A wire network of five cells at flux 1/2 per square

· · · 1 ·
· · · 1 ·
· · 2 2 3
4 5 2 2 ·

Equal digits mark the unit squares of one cell, and thin wires follow the cells' outlines. With f = 1/2 flux quanta per square, bound the lowest eigenvalue λ of (−i d/ds − a)², where a is the vector potential along a wire and junctions are Kirchhoff. In a superconductor, λ sets the Little–Parks shift of Tc.

Bounds are rounded outwards (lower ones down, upper ones up). Percentages come from the printed bounds.

From the picture's lower left corner, the junctions are at A(3, 2), B(4, 2), C(1, 1), D(2, 1), E(4, 1), F(1, 0), G(2, 0). A ring of length P whose flux is δ from an integer costs at least (2πδ/P)². Share out each wire's kinetic energy among rings:

cells enclosed | wires | P | flux | level | share | share×level ≥
4 | CF CF′ | 4 | 1/2 | π²/16 | 1/6 | 0.1028
2, 5 | AB AD BE CD CF EG FG | 10 | 5/2 | π²/100 | 1/3 | 0.0328
1, 2, 3 | AB′ AD BE′ DG EG | 14 | 7/2 | π²/196 | 2/3 | 0.0335

No wire's shares may exceed 1 in all, and each wire collects share×level from every ring through it. The phase θ is for later.

wire | cells beside it | ℓ | θ = 2πf∫x dy | share used | cost per probability
AB | 1, 2 | 1 | 0 | 1/3 | 0.0328
AB′ | 1 | 5 | −2π | 2/3 | 0.0335
AD | 2 | 2 | −2π | 1 | 0.0328 + 0.0335 = 0.0663
BE | 2, 3 | 1 | −4π | 1/3 | 0.0328
BE′ | 3 | 3 | −5π | 2/3 | 0.0335
CD | 5 | 1 | 0 | 1/3 | 0.0328
CF | 4, 5 | 1 | −π | 1/2 | 0.1028 + 0.0328 = 0.1356
CF′ | 4 | 3 | 0 | 1/6 | 0.1028
DG | 2, 5 | 1 | −2π | 2/3 | 0.0335
EG | 2 | 3 | −4π | 1 | 0.0328 + 0.0335 = 0.0663
FG | 5 | 1 | 0 | 1/3 | 0.0328

The cheapest wire bounds the whole, so λ ≥ 0.0328, set by AB, BE, CD and FG. From above, London's trial state has constant modulus. If its phase winds (1, 2, 0, 0, 1) times around the cells, its loop currents 2πj obey Kirchhoff's equations, with lengths as resistances and winding − flux as the source:

6j₁ − j₂ = 1 − 1
−j₁ + 8j₂ − j₃ − j₅ = 2 − 2
−j₂ + 4j₃ = −1/2
4j₄ − j₅ = −1/2
−j₂ − j₄ + 4j₅ = 1 − 1/2

Thus j ≈ (−0.0006, −0.0034, −0.1259, −0.1002, 0.0991), and Σj×(right side) ≈ 0.1626. Times 4π², over the total length 22, this gives λ ≤ 0.2918. The windings (1, 2, 0, 1, 0) give the next-lowest value, 0.3041.

Solving on each wire gives an exact count. The levels below k² number Σ⌊kℓ/π⌋ plus the negative pivots of the Hermitian matrix with diagonal Σ cot kℓ and off-diagonals −Σexp(iθ)/sin kℓ.

Here every kℓ is below π, so only the pivots count.

k | pivots, A to G | count
0.3402 | 3.93, 2.05, 6.26, 3.53, 1.84, 5.45, 0.0076 | 0
0.3403 | 3.93, 2.05, 6.26, 3.52, 1.84, 5.45, −0.0086 | 1

The count gives 0.115736 ≤ λ ≤ 0.115805. The rings reach 28% of that upper bound, and London's exceeds it by 152%.

The three methods at this and other fields:

flux f | rings' bound, best shares | λ | London's bound | windings
1/20 | 0.0124 | 0.0217 to 0.0218 | 0.0220 | (0, 0, 0, 0, 0)
1/10 | 0.0357 | 0.0802 to 0.0803 | 0.0878 | (0, 0, 0, 0, 0)
1/5 | 0.0322 | 0.106 to 0.107 | 0.114 | (0, 1, 0, 0, 0)
3/10 | 0.0720 | 0.182 to 0.183 | 0.220 | (1, 1, 0, 0, 0)
2/5 | 0.0438 | 0.149 to 0.150 | 0.285 | (1, 2, 0, 0, 0)
1/2 | 0.0333 | 0.115736 to 0.115805 | 0.292 | (1, 2, 0, 0, 1)